Finite-size gap criteria for a 6-state chain with a matrix-product ground state

On an infinite chain with the states |0⟩, |1⟩, |2⟩, |3⟩, |4⟩, |5⟩, Ω has amplitudes ⋯A(s₁)A(s₂)⋯, where
A(0) = [[0,2,0], [0,0,−1], [0,0,0]]
A(1) = [[1,0,0], [0,2,0], [0,0,−1]]
A(2) = [[0,0,0], [2,0,0], [0,2,0]]
A(3) = [[3,0,0], [0,1,0], [0,0,1]]
A(4) = [[0,2,0], [0,0,1], [0,0,0]]
A(5) = [[0,0,0], [1,0,0], [0,−3,0]]
In H = Σhᵢ, each h projects 2 adjacent sites on the kernel of their density matrix in Ω. Bound the bulk gap Δ.

All bounds are rounded outwards (lower ones down, upper ones up). The percentage width comes from the printed bounds, as does the percentage after “at least”, which is rounded down.

The entries of A(s₁)A(s₂) give the 2-site states that occur in Ω:
(1,1): 4|02⟩ + 2|05⟩ + |11⟩ + 3|13⟩ + 3|31⟩ + 9|33⟩ + 4|42⟩ + 2|45⟩
(1,2): 4|01⟩ + 2|03⟩ + 2|10⟩ + 2|14⟩ + 6|30⟩ + 6|34⟩ + 4|41⟩ + 2|43⟩
(1,3): −2|00⟩ + 2|04⟩ − 2|40⟩ + 2|44⟩
(2,1): 4|12⟩ + 2|15⟩ + 2|21⟩ + 6|23⟩ + 2|32⟩ + |35⟩ + |51⟩ + 3|53⟩
(2,2): −2|02⟩ + 3|05⟩ + 4|11⟩ + 2|13⟩ + 4|20⟩ + 4|24⟩ + 2|31⟩ + |33⟩ + 2|42⟩ − 3|45⟩ + 2|50⟩ + 2|54⟩
(2,3): |01⟩ − |03⟩ − 2|10⟩ + 2|14⟩ − |30⟩ + |34⟩ − |41⟩ + |43⟩
(3,1): 4|22⟩ + 2|25⟩ − 6|52⟩ − 3|55⟩
(3,2): −2|12⟩ + 3|15⟩ + 4|21⟩ + 2|23⟩ + 2|32⟩ − 3|35⟩ − 6|51⟩ − 3|53⟩
(3,3): |11⟩ − |13⟩ − 2|20⟩ + 2|24⟩ − |31⟩ + |33⟩ + 3|50⟩ − 3|54⟩
They span 9 of 36 dimensions. Products of length 2 span all 3×3 matrices and 3 sites have exactly 9 zero-energy states. So on any longer stretch those differ only by their end indices, and Ω is the infinite chain's only one. The range of h is the orthogonal complement, spanned by these vectors:
|00⟩ + |04⟩; |00⟩ − |40⟩; |00⟩ + |44⟩
|01⟩ − |03⟩ − |14⟩; |01⟩ + |10⟩ − |30⟩; |10⟩ − |41⟩ + |43⟩; |14⟩ − |34⟩ + |41⟩; |01⟩ + |03⟩ − |41⟩ − |43⟩; |03⟩ − |10⟩ − |14⟩ + |43⟩
|13⟩ − |31⟩; |02⟩ − |42⟩ + |50⟩ + |54⟩; |02⟩ − |11⟩ − |13⟩ + |20⟩ + |24⟩; |02⟩ + |13⟩ + |24⟩ − |33⟩ + |45⟩; |11⟩ + |13⟩ − |42⟩ − |50⟩ − |54⟩; |02⟩ − |20⟩ + |31⟩ − |33⟩ + |42⟩ − |45⟩; 2|05⟩ − |11⟩ − |13⟩; |13⟩ + |20⟩ − |24⟩ − |33⟩ + |42⟩ + |45⟩ + |50⟩ − |54⟩; |05⟩ + |11⟩ − |13⟩ + |20⟩ − |24⟩ − 2|31⟩ + |42⟩ + |45⟩
|12⟩ + |21⟩ − |23⟩; |15⟩ + |51⟩ − |53⟩; |15⟩ − |21⟩ − |32⟩ − |51⟩ + |53⟩; |12⟩ − |21⟩ − 2|35⟩; |12⟩ − |15⟩ − |21⟩ + |23⟩ − |32⟩ − |51⟩ − |53⟩; |21⟩ − 2|32⟩ − |35⟩ + |53⟩
|22⟩ + |25⟩ + |52⟩; |22⟩ − 2|25⟩; |52⟩ − 2|55⟩

H² is H plus anticommutators, and only those of overlapping terms can be negative. Projectors obey {h₁,h₂} ≥ −c(h₁ + h₂), where c² is the largest eigenvalue x < 1 of h₁h₂. Its distinct blocks with such an x above 0:
On the 24 states connected to |001⟩ h₁ and h₂ have ranks 18 and 18; (49x − 1)(105x − 4)(9x − 1)(21x − 4)(x − 1)¹³ = 0; x = 4/21
On the 48 states connected to |002⟩ h₁ and h₂ have ranks 36 and 36; x = 0.312
On the 56 states connected to |012⟩ h₁ and h₂ have ranks 42 and 42; x = 0.252
On the 48 states connected to |022⟩ h₁ and h₂ have ranks 36 and 36; x = 0.310
On the 24 states connected to |122⟩ h₁ and h₂ have ranks 18 and 18; x = 0.200
On the 8 states connected to |222⟩ h₁ and h₂ have ranks 6 and 6; (65x − 1)(x − 1)⁴ = 0; x = 1/65
So c ≤ 0.559: H² ≥ (1 − 2c)H has coefficient −0.118 and fails.

Finite-size criteria. Let εₘ be the least nonzero level of m consecutive terms. Here ε₃ ≥ 0.4037, so for weights wⱼ the translates of (Σwⱼhⱼ)² sum to at least ε₃(Σwⱼ)²H/3, by Cauchy–Schwarz. That sum counts the products of terms n apart with weight qₙ = Σwⱼwⱼ₊ₙ. Compared with q₁H², it lacks only products of commuting terms, which are ≥ 0, and h² = h bounds its excess.
Knabe's flat weights: w = (1, 1, 1), q = (3, 2, 1), so 2H² + H ≥ (3²/3)·0.4037H, and Δ ≥ 0.105.
Gosset and Mozgunov's j(m + 1 − j): w = (3, 4, 3), q = (34, 24, 9), so 24H² + 10H ≥ (10²/3)·0.4037H, and Δ ≥ 0.144.

The transfer map E(X) = ΣA(s)XA(s)ᵀ is [[10,8,0], [5,5,2], [0,13,2]] on X₁₁,X₂₂,X₃₃, [[5,0], [1,−1]] on X₁₂,X₂₃ (likewise transposed) and 2 on X₁₃ (likewise transposed). From (x + 1)²(x − 2)²(x − 5)²(x − 15)(x² − 2x − 16) = 0 its top eigenvalue is λ = 15, with left eigenvector L = diag(13, 13, 2) and right R = diag(8, 5, 5). The next in modulus is 5.123, so the correlation length is 0.931.

One site has density matrix [[325,0,0,0,195,0], [0,374,0,432,0,0], [0,0,456,0,0,148], [0,432,0,1011,0,0], [195,0,0,0,325,0], [0,0,148,0,0,194]]/2685. A single mode Σₓe^(ikx)(Oₓ − ⟨O⟩)Ω is orthogonal to Ω, so Δ is at most its energy f/S, where f and S are the Fourier sums over all x of ⟨O₀†HOₓ⟩ and of the connected Cₓ = ⟨O₀†Oₓ⟩. Cₓ and S come from unrounded values. The 9 best distinct bounds from the |s⟩⟨t|, with k the best multiple of π/2 or π/3 for each O:
O | ⟨O⟩ | C₀, C₁, C₂ | f | k | S | Δ ≤
|2⟩⟨1| | 0 | 374/2685, 0.0187, 0.00691 | 0.187 + 0.00912 cos k | 0 | 0.197 | 0.996
|2⟩⟨3| | 0 | 337/895, 0.0320, 0.0106 | 0.513 − 0.0792 cos k | 0 | 0.472 | 0.920
|3⟩⟨0| | 0 | 65/537, 169/8055, 0.00613 | 0.1565 + 0.001159 cos k | 0 | 65/358 | 0.869
|3⟩⟨2| | 0 | 152/895, 0.0320, 0.0106 | 0.2105 − 0.003063 cos k | 0 | 713/2685 | 0.782
|3⟩⟨3| | 337/895 | 0.235, 0.0692, 0.0142 | 0.303 + 0.0825 cos k | 0 | 0.421 | 0.916
|3⟩⟨4| | 0 | 65/537, 169/8055, 0.00656 | 0.1565 − 0.001791 cos k | 0 | 0.1828 | 0.847
|3⟩⟨5| | 0 | 194/2685, 0.00998, 0.00219 | 0.1026 + 0.002189 cos k | 0 | 0.09901 | 1.06
|4⟩⟨1| | 0 | 374/2685, 26/2685, 26/4833 | 0.1907 + 0.002306 cos k | 0 | 0.1744 | 1.11
|4⟩⟨3| | 0 | 337/895, 169/8055, 0.00656 | 0.563 − 0.0687 cos k | 0 | 0.438 | 1.13
Optimizing a plane wave of one tensor B that replaces the A's on 1, 2 sites (45, 270 parameters, 0.2 s) gives Δ ≤ 0.361, 0.343 at k = 0.

The lower bounds from each length follow. A semidefinite program also finds a γ for which H² − γH splits into positive m-term pieces and positive distant products, so Δ ≥ γ.
m | largest matrix | εₘ ≥ | Knabe | Gosset–Mozgunov | unknowns in the program | γ | seconds
2 | 56 | 0.4414 | none | none | 99 | 0.0564 | 0.1
3 | 304 | 0.4037 | 0.105 | 0.144 | 4217 | 0.310 | 26

So 0.310 ≤ Δ ≤ 0.343, a width of 9.6% of the upper bound. The level ε₃ exceeds Δ by at least 17%.

Multiplying A(3) by t and rebuilding h gives these brackets, from γ on 2 terms and B on 1 site:
t | correlation length | Δ
1/3 | 1.37 | 0.0127 to 0.205
1/2 | 1.16 | 0.105 to 0.270
1 | 0.931 | 0.0564 to 0.361
2 | 0.992 | 0 to 0.347
3 | 0.956 | 0 to 0.295